Glauber dynamics of the hard-core gas on the honeycomb lattice with a site on every edge

Every site of the honeycomb lattice with a site on every edge (each corner site has 3 neighbours; each edge site has 2 neighbours) has a particle (●) or none (○). A configuration's weight has a factor 0 per bond with both ends occupied, 3 per particle on corner sites and 1/2 per particle on edge sites. At rate 1 each site is redrawn given the rest. Bound the generator's least nonzero decay rate Δ, for all large periodic systems whose sides are multiples of 6 cells.

All bounds and ranges are rounded outwards (lower limits down, upper ones up). The percentage width comes from the printed bounds.

Dobrushin's bound. A one-site difference between two coupled copies heals at rate 1. It spreads to a neighbour no faster than its influence, the total variation by which it changes that neighbour's law. So Δ ≥ 1 − Σ influence. Throughout, outside neighbours are treated as independent, even if shared or adjacent, which only adds cases. A site's law, as one neighbour (the partner) changes, with one row for each value of its odds:
other neighbours | odds ●:○ without the partner | P(●) if the partner is ●, ○ | influence
corner site:
●● | 0:1 | 0, 0 | 0
○○ | 3:1 | 0, 3/4 | 3/4
edge site:
● | 0:1 | 0, 0 | 0
○ | 1:2 | 0, 1/3 | 1/3
Here weighting corner and edge sites 4:5 multiplies each term by the neighbour's weight over the site's, and 1 − max((15/4)·1/3, (8/5)·3/4) is −1/4, so it fails.

Pairs. Minus the generator is a sum H of projectors hₓ = 1 − (conditional average over site x), which commute unless adjacent, so H² ≥ H + Σ{h,h′} over bonds. Also {h,h′} ≥ −c(th + h′/t) for any t > 0, with c the two sites' maximal correlation given the rest. The largest distinct values:
their odds without each other | joint weights | c²
3:1, 1:2 | [[0,6], [1,2]] | 6²/(6·3·1·8) = 1/4
So c ≤ 1/2. Then weighting corner and edge sites 5:4 multiplies each term by the neighbour's weight over the site's, and 1 − max((12/5)·1/2, (5/2)·1/2) is −1/4, so it fails.

Clusters. A semidefinite program shares the products in H² among the bonds and the connected sets of k sites, so that each set's Σb{h,h′} + Σah is ≥ 0 for every boundary. Then Δ ≥ 1 − Σa, summed over the sets that contain a site.
k | shapes | boundary cases | Δ ≥ (each a constant) | Δ ≥ (each a depends on the neighbours) | unknowns in the latter | seconds
2 | 1 | 3 | fails (≈ −0.22) | fails (≈ −0.22) | 2 | 0.02
3 | 2 | 11 | 0.133 | 0.133 | 10 | 0.04
4 | 2 | 15 | 0.176 | 0.176 | 16 | 0.07
5 | 3 | 25 | 0.232 | 0.232 | 31 | 0.2
Without the positive products of non-neighbours, k = 5 gives none.

Upper bound. Δ ≤ ⟨H²⟩/⟨H⟩ for any test function. Take Σεₓuₓ, with u = 1, 0 on ●, ○ and ε alternating in sign, of size 1:2 on corner and edge sites. With dₓ = hₓuₓ, the ratio is 1 + 2Σ_bonds Re(ε*ε′)⟨dd′⟩/Σ_sites |ε|²⟨d²⟩. Each average lies between its extremes over all boundary conditions of a surrounding patch:
patch | ⟨d²⟩ corner | ⟨d²⟩ edge | ⟨dd′⟩ | Δ ≤
5 sites (0.02 s) | 0.117 to 0.182 | 0.02 to 0.118 | 0.0112 to 0.0556 | 0.849
10 sites (0.03 s) | 0.13 to 0.17 | 0.0259 to 0.0561 | 0.0122 to 0.0237 | 0.712
14 sites (0.05 s) | 0.156 to 0.169 | 0.0281 to 0.05 | 0.0145 to 0.0237 | 0.629
20 sites (1 s) | 0.156 to 0.167 | 0.0282 to 0.0344 | 0.0158 to 0.0184 | 0.493
Per cell, the last is 1 + (−24·0.0158)/(2·0.167 + 12·0.0344). So 0.232 ≤ Δ ≤ 0.493, a width of 53% of the upper bound.